Temple's bound with a proved gap for a 12-site piece of the triangular lattice in the Hubbard model

The sites, with one orbital each, lie on a triangular grid:

   1   2   3   4
 5   6   7   8   9  10
  11          12

The 20 nearest-neighbour bonds are 1–2–3–4, 5–6–7–8–9–10, 1–5, 1–6, 2–6, 2–7, 3–7, 3–8, 4–8, 4–9, 5–11, 6–11, 8–12 and 9–12. The Hamiltonian is H = −t Σ hᵢⱼ + U Σ nᵢ↑nᵢ↓, where hᵢⱼ = Σσ (c†ᵢσ cⱼσ + h.c.) hops along a bond. Here t = 1 and U = 4, so energies are in units of t.

With four electrons and total spin 1, this finite lattice model has 2,145 multiplets, with energies E₀ ≤ E₁ ≤ …. We bound E₀ from both sides, using only products of the Hamiltonian with vectors.

Bounds are rounded outwards: lower ones (including Temple's ρ) down, and upper ones (the mean energies) up. Differences and percentages come from the printed numbers.

Temple's inequality says that a state with mean energy m and variance σ² gives E₀ ≥ m − σ²/(ρ − m), provided that m < ρ ≤ E₁. It follows from ⟨(H − E₀)(H − ρ)⟩ ≥ 0. A Ritz value for E₁ is an upper bound, so it can't serve as ρ. But the repulsion is positive, so no level Eⱼ falls as U grows, and at U = 0 all are known. The one-electron levels are −3.7557, −2.8869, −1.5309, −0.4841, −0.2169, −0.0787, 0.7912, 0.8625, 1.5108, 1.6621, 2.0517 and 2.0749. Listing their occupations from the lowest up, the free triplets begin:

level | occupations | energy
E₀ | 211 | −11.9292
E₁ | 121 | −11.0604
E₂ | 2101 | −10.8824
E₃ | 21001 | −10.6152
E₄ | 210001 | −10.4770
E₅ | 1201 | −10.0136

The free E₁ gives ρ = −11.061, but at U = 4 the best trial state has m = −11.1436743, which leaves little room. So start from E₂ ≥ −10.883 and raise U in steps, with the start and the steps planned from the numerical low spectrum up to the final U. Eⱼ ≥ x means that at most j levels lie below x, so finding i of them in a window under x leaves at most j − i below the window, there and at all larger U. Residuals verify each value to 10⁻⁴ (<0.01 s in all, without the planning).

U | known | eigenvalues found below that | conclusion
0.7 | E₂ ≥ −10.883 | −10.8885 | E₁ ≥ −10.889

So ρ = −10.889 is valid at U = 4. The trial states are Lanczos vectors grown from the free ground triplet, which has Σ⟨nᵢ↑nᵢ↓⟩ = 2×0.012 + 0.038 + 0.044 + 0.013 + 2×0.042 + 0.045 + 0.020 + 0.0004 + 2×0.005 ≈ 0.278, and so m ≈ −11.9292 + 4×0.278. The tridiagonal matrix begins with −10.82, −0.47, −3.30, −3.25, −3.46 on its diagonal and 1.79, 2.17, 3.57, 3.41 beside it. Lehmann's bound is Temple's for the vector of the same Krylov space that makes it highest. Widths are shares of the 0.327 that m gains in all.

Lanczos steps | m ≥ E₀ | σ² | ρ − m | Temple | width | Lehmann | width
0 | −10.817 | 3.21 | −0.072 | no bound | – | no bound | –
1 | −11.118 | 0.129 | 0.229 | −11.69 | 175% | −11.67 | 169%
2 | −11.1363 | 0.0299 | 0.2473 | −11.26 | 38% | −11.234 | 30%
3 | −11.141 | 0.00910 | 0.252 | −11.178 | 11% | −11.168 | 8.3%
4 | −11.142 | 0.00436 | 0.253 | −11.160 | 5.5% | −11.153 | 3.4%
6 | −11.1435 | 0.000596 | 0.2545 | −11.1459 | 0.73% | −11.1449 | 0.43%
8 | −11.143647 | 0.000127 | 0.254647 | −11.14415 | 0.15% | −11.14390 | 0.077%
10 | −11.143670 | 0.0000228 | 0.254670 | −11.143760 | 0.028% | −11.143718 | 0.015%
12 | −11.1436743 | 0.00000554 | 0.2546743 | −11.143697 | 0.0069% | −11.143685 | 0.0033%

Taking E₀ ≈ −11.1436743, after two steps the upper bound is off by 0.0074 and Temple's by 0.12. The inequality allows the admixed states to sit at ρ, 0.255 above E₀, while their typical excitation energy σ²/(m − E₀) is 0.0299/0.0074 ≈ 4.0. The numerical E₁ ≈ −10.379 in place of ρ would narrow Temple's last bracket by a factor of 3.00. Temple's last bound is −11.143697, and Lehmann's best gives −11.143685 ≤ E₀ ≤ −11.1436743. This triplet is nondegenerate, with the next at least 0.2546743 higher.